Boundary terms in a cluster bound for the attractive Hubbard model on the triangular lattice at n = 4/3

Spin-½ electrons move on an infinite two-dimensional lattice. The bond vectors, in the lattice basis, are (1,0), (0,1), (1,1). Each site has six bonds.

  H = −Σ_bonds t T_ij + Σ_sites U d_i,

with T_ij = Σ_σ (c†_iσ c_jσ + h.c.), n_i = n_i↑ + n_i↓ and d_i = n_i↑ n_i↓. Here t = 1 and U = −3. There are n = 4/3 electrons per site, and e is the ground-state energy per site.

Take the cluster 00 01 02 11 12 22, with sites numbered 1 to 6 in that order. Sites are named by position, so 10 is the site at (1,0). Which equalities between the means of equivalent operators raise its lower bound on e most, starting from equal weights?

Bounds are rounded outwards (lower ones down, upper ones up). Gaps and percentages come from the printed numbers.

Averaging a ground state over the lattice's symmetries keeps its energy and gives equivalent terms equal means. So if a cluster operator h has the same total coefficient, for each type of term, as one cell of H − μ Σ n_i, then e − (4/3)μ = ⟨h⟩, which is at least the lowest level λ of h over all sectors of particle number and Sᶻ. Each bound has its own best μ, and a cluster's means refer to a mixture of the lowest states of h with the right density. The cluster has the bonds 12 14 23 24 25 35 45 46 56. Equal weights give
  h = −(1/3)(T_12 + T_14 + T_23 + T_24 + T_25 + T_35 + T_45 + T_46 + T_56) − 0.5(d_1 + d_2 + d_3 + d_4 + d_5 + d_6) − μ[(1/6)(n_1 + n_2 + n_3 + n_4 + n_5 + n_6)],
and e ≥ −3.6562 at μ ≈ 0.73. The largest sector has 400 states. Some of the means that should agree are (uncertified)
  d_1 0.751, d_2 0.306;
  T_12 0.568, T_24 0.935;
  n_1 1.690, n_2 0.977.

Upper bounds come from trial states. Uncorrelated sites, filled at random so as to minimize just the on-site terms, have energy −2. A BCS state (on-site pair amplitudes up to 0.29) gives e ≤ −2.9474. Separate strips holding 5/6 of the bonds, in matrix-product states of bond dimension 50, give e ≤ −2.8218. A gap is the distance from a lower bound to −2.9474, relative to the energy −2 + 2.9474 = 0.9474 gained over the uncorrelated sites.

If operators F and G are equivalent in the lattice, a multiple of F − G may be added to h, and the best one forces ⟨F⟩ = ⟨G⟩. Below, operators are averaged over the permutations generated by (2 4)(3 6) and (1 3)(4 5). We write Y_ij = Σ_σ (c†_iσ c_jσ + h.c.)(n_i,−σ − n_j,−σ)² and R_kij = c†_k↑ c†_k↓ (c_i↓ c_j↑ + c_j↓ c_i↑) + h.c. For the five types of operator whose means disagree most, among simple ones on up to three orbitals, imposing just the most violated relation gives
  n_1 T_24 − n_2 T_14, with mean 1.084: e ≥ −3.6099;
  n_1 T_25 − n_2 T_46, with mean 0.832: e ≥ −3.6177;
  n_1 n_2 − n_2 n_4, with mean 0.827: e ≥ −3.5510;
  n_1 − n_2, with mean 0.713: e ≥ −3.5360;
  n_1 n_2 n_4 − n_2 n_4 n_5, with mean 0.689: e ≥ −3.6039.
Each step below makes such trials and keeps the best, reoptimizing all coefficients. An arrow is a translation, and ~ another symmetry.
step | F | G | their sites | ⟨F⟩, ⟨G⟩ before | both after | lower bound | its rise as a share of the starting gap
1 | n_1 | n_2 | 00 → 01 | 1.690, 0.977 | 1.333 | −3.5360 | 17%
2 | Y_12 | Y_24 | 00 01 ~ 01 11 | 0.619, 0.323 | 0.444 | −3.4794 | 8.0%
3 | n_2 d_6 | n_1 d_5 | 01 22 ~ 00 12 | 0.579, 0.478 | 0.704 | −3.4514 | 4.0%
4 | T_12 | T_24 | 00 01 ~ 01 11 | 0.678, 0.527 | 0.634 | −3.4274 | 3.4%
5 | R_245 | R_124 | 01 11 12 ~ 00 01 11 | 0.114, 0.084 | 0.117 | −3.4244 | 0.4%
6 | d_1 T_25 | d_2 T_46 | 00 01 12 ~ 01 11 22 | 0.479, 0.476 | 0.481 | −3.4243 | 0.01%
7 | R_214 | R_124 | 01 00 11 ~ 00 01 11 | 0.126, 0.120 | 0.125 | −3.4242 | 0.01%

At step 3 the largest mismatch, 0.115 between n_2 T_45 and n_1 T_24, would have gained 0.0030, against 0.0280 for the one kept. Steps 2, 3, 5, 6 and 7 bring in operators that h did not contain. Rounded to three decimals, the final certificate, at μ = 0.586, adds to h
  0.618(n_1 − n_2) − 0.092(Y_12 − Y_24) + 0.728(n_2 d_6 − n_1 d_5) + 1.014(T_12 − T_24) + 0.206(R_245 − R_124) + 0.192(d_1 T_25 − d_2 T_46) + 0.038(R_214 − R_124).
With 0, 1, 2, … electrons the lowest levels are about 0.00, −1.71, −3.42, −3.52, −3.82, −3.93, −4.191, −4.157, −4.205, −4.15, −4.203, −4.12, −4.172. The proved minimum gives e ≥ −4.2055 + 0.586 × 4/3 ≥ −3.4242.

Optimizing the weights of H's terms imposes 3 relations and gives −3.4268. Whole families, with S_i the spin at i, P_ij = c†_i↑ c†_i↓ c_j↓ c_j↑ + h.c., X_ij = Σ_σ (c†_iσ c_jσ + h.c.) n_i,−σ and S_ij = ½ c†_i σ c_j + h.c. (σ being the Pauli matrices), add to that:
family | more relations | lower bound | share of that gap closed
+ R_kij | 3 | −3.4245 | 0.5%
+ P_ij | 1 | −3.4245 | 0.5%
+ S_k·S_ij | 3 | −3.4248 | 0.4%
+ X_ij | 3 | −3.4252 | 0.3%
+ n_k T_ij | 3 | −3.4254 | 0.3%
+ d_k T_ij | 3 | −3.4255 | 0.3%
+ n_k S_i·S_j | 3 | −3.4256 | 0.3%
+ d_k S_i·S_j | 3 | −3.4258 | 0.2%
+ n_i d_j | 3 | −3.4262 | 0.1%
+ the families on up to two orbitals together | 11 | −3.4241 | 0.6%
+ the families on up to three orbitals together | 30 | −3.4241 | 0.6%
The first eight families' largest mismatches at the optimized weights are R_245 0.120 against R_124 0.096; P_12 0.122 against P_24 0.108; S_2·S_14 −0.071 against S_1·S_24 −0.083; X_21 0.380 against X_12 0.370; n_1 T_24 0.755 against n_2 T_14 0.730; d_1 T_24 0.277 against d_2 T_45 0.261; n_2 S_1·S_4 −0.033 against n_1 S_2·S_4 −0.041; d_2 S_1·S_4 −0.012 against d_1 S_2·S_4 −0.015.
The families S_i·S_j, d_i d_j, n_i n_j, n_k n_i n_j and Y_ij, with five relations in all, gain next to nothing alone and have no row. The last row took 0.4 s from a warm start, and the seven chosen relations reach 99.96% of its gain over their starting point.

The gap 0.4767 of the best bound splits among the terms of H by the difference of their uncertified means:
term | coefficient per site | mean in the bound | in the best trial state | part of the gap
d_i | −3 | 0.50492 | 0.52580 | −0.0626
T_ij | −3 | 0.63642 | 0.45669 | 0.5392
These approximate parts add up to 0.4766.

Result: −3.4241 ≤ e ≤ −2.9474, a gap of 50%. The lower bound comes from adding the families on up to two orbitals together, by a separate certificate that is not shown.